The 4fφ level of LiH³⁺ at R = 15 bohr

An electron in ℝ³ has H = −½Δ − 3/r_A − 1/r_B in atomic units, with A and B fixed 15 apart. In ξ = (r_A+r_B)/15 and η = (r_B−r_A)/15, 4fφ has axial angular momentum m = 3, no node in ξ and no node in η. We enclose the 4fφ eigenvalue E.

Bounds are rounded outwards (lower ones down, upper ones up). Gaps and percentages come from the printed numbers, unless stated otherwise.

At R = 0 the level is the 4f state of charge 4, at −1/2. At large R, 4fφ becomes A's n = 4 parabolic state with n₁ = 0, n₂ = 0, at −9/32. The multipole series −9/32 − 1/R + 40/(3R³) estimates −0.34397, without proof.

With E = −(2/225)p², 2r_Ar_B(H−E) splits into
X = −∂(ξ²−1)∂ + 9/(ξ²−1) + p²(ξ²−1) − 60ξ on ξ > 1 and Y = −∂(1−η²)∂ + 9/(1−η²) + p²(1−η²) − 30η on |η| < 1.
Let α be X's lowest eigenvalue, and β Y's lowest. Both grow with p, and they cancel at the p of 4fφ. So any p and λ with α ≥ λ ≥ −β prove E ≥ −(2/225)p², and the reverse inequalities prove the reverse.

For a lower bound take p = 6.25 and λ = −25.9, and put ν = 60/2p = 24/5 and x = 12.5(ξ−1). Expand in Laguerre functions, f = x^(3/2) e^(−x/2) Σ cₖLₖ⁽³⁾(x), whose squared norms go as the binomials C(k+3,3). X is the diagonal 25(k+2) − ν(ν−1) − 60, plus D†D with D = x d/dx + x/2 − 19/5, minus 56.25/(x+25). D†D is a sum of squares that link neighbouring k. The last term is −9/4 plus more squares, since f²x/(x+25) is the minimum of (f−d)² + xd²/25 over a second series d with coefficients dₖ. Dropping the squares that reach k ≥ 2 can only lower X + 25.9. It leaves a diagonal tail ≥ 45.4 and this form, exact in the proof and rounded here:
−4.59c₀² + 81.64c₁² + (2.3c₀ + 4c₁)² + 2.25(c₀ − d₀)² + 9(c₁ − d₁)² + 0.36(d₀ − d₁)².
Gaussian elimination, here and below on the exact form, gives the pivots 2.61 (d₀), 1.01 (c₀), 9.22 (d₁), 18.7 (c₁). Each negative one counts an eigenvalue under λ, and with no negative pivot, α ≥ −25.9.

On series Σ (2l+1)uₗPₗ⁽³⁾(η) of associated Legendre functions, Y − 25.9 has the form Σ C(l+3,6)[(2l+1)(l²+l−55.9)uₗ² + 30(l+4)(uₗ−uₗ₊₁)² + 39.0625(l+4)(l+5)(uₗ−uₗ₊₂)²/(2l+3)]. Dropping the squares that reach l ≥ 11 leaves a tail ≥ 76.1 and this symmetric 8×8 band matrix:
l | diagonal | to l+1 | to l+2 | pivot
3 | 145.8 | −210 | −243.1 | 146
4 | 1418 | −1680 | −1790 | 1116
5 | 9078 | −7560 | −7572 | 4978
6 | 43433 | −25200 | −24063 | 17055
7 | 166082 | −69300 | −63695 | 52823
8 | 534306 | −166320 | −148174 | 189845
9 | 1.189×10⁶ | −360360 | – | 570313
10 | 2.458×10⁶ | – | – | 1.69×10⁶
With no negative pivot, β ≥ 25.9 and E ≥ −(2/225)(6.25)² ≥ −0.3473.

For an upper bound keep every square, but set the coefficients with k ≥ 2 or l ≥ 11 to zero, which can only raise α and β. At p = 6.2, λ = −26 and ν = 150/31, X + 26 gives
−5.224c₀² + 78.30c₁² + (2.339c₀ + 4c₁)² + 4(1.339c₁)² + 2.25(c₀ − d₀)² + 9(c₁ − d₁)² + 0.3629(d₀ − d₁)² + 1.815d₁²,
which is about −1.4 at (d₀, c₀, d₁, c₁) = (6, 8, 0, −1), so α < −26. Y − 26 gives Σ C(l+3,6)[(2l+1)(l²+l−56)uₗ² + 30(l+4)(uₗ−uₗ₊₁)² + 38.44(l+4)(l+5)(uₗ−uₗ₊₂)²/(2l+3)], which is about −132580 at (u₃, u₄, u₅, u₆, u₇, u₈, u₉, u₁₀) = (200, 97, 40, 15, 5, 1, 0, 0). So β < 26 and E < −0.3416.

Keeping N Laguerre and L Legendre terms, and tuning p, gives these bounds on E. The spreads are the distances between the two bounds on α, and on β, at the true p.
N | L | α spread | β spread | lower | upper | gap/(−E) | time
0 | 0 | – | – | −1.02 | none | – | 5 ms
2 | 2 | 0.06 | 48 | −0.867 | −0.289 | 168% | 7 ms
2 | 4 | 0.06 | 21 | −0.567 | −0.333 | 68% | 8 ms
2 | 6 | 0.06 | 3 | −0.364 | −0.344 | 5.8% | 8 ms
2 | 8 | 0.06 | 0.05 | −0.34542 | −0.34477 | 0.19% | 7 ms
3 | 10 | 2×10⁻⁵ | 0.0005 | −0.3448489 | −0.3448458 | 0.00090% | 7 ms
3 | 12 | 2×10⁻⁵ | 2×10⁻⁶ | −0.34484614 | −0.34484601 | 3.8×10⁻⁵% | 8 ms
4 | 14 | 2×10⁻⁸ | 7×10⁻⁹ | −0.34484603322 | −0.34484603306 | 4.6×10⁻⁸% | 10 ms
The first row, with no squares, solves 8p + 30/p − 900/p² = 80.25. With long cuts but one whole group of squares omitted, the bound is −0.631 without p²(1−η²) (83% too low), −0.416 without 30(1−η) (21% too low), −0.370 without D†D (7.3% too low) and −0.3470 without the differences of the dₖ (0.62% too low). The estimate −0.34397 was 0.25% too high.

Uncertified, the eigenfunctions of X and Y for 4fφ have ⟨ξ⟩ = 1.381, ⟨ξ²⟩ = 1.943, ⟨η⟩ = 0.681 and ⟨η²⟩ = 0.489. So ⟨1/r_A⟩ = (2/15)(1.381 + 0.681)/(1.943 − 0.489) = 0.189, ⟨1/r_B⟩ = (2/15)(1.381 − 0.681)/(1.943 − 0.489) = 0.0642. Their unrounded values give ⟨−½Δ⟩ = 0.287 and, by the virial theorem, dE/dR = 0.0039.

Stretching LiH³⁺ in 4fφ, cuts that reach a gap of 0.01% before rounding give:
R | p | N | L | E
8 | 3.5 | 3 | 7 | [−0.38968, −0.38966]
15 | 6.2 | 3 | 9 | [−0.34488, −0.34484]
25 | 10 | 3 | 12 | [−0.32054, −0.32051]
40 | 16 | 3 | 16 | [−0.30607, −0.30605]
60 | 23 | 2 | 20 | [−0.29788, −0.29785]
120 | 46 | 2 | 28 | [−0.28959, −0.28957]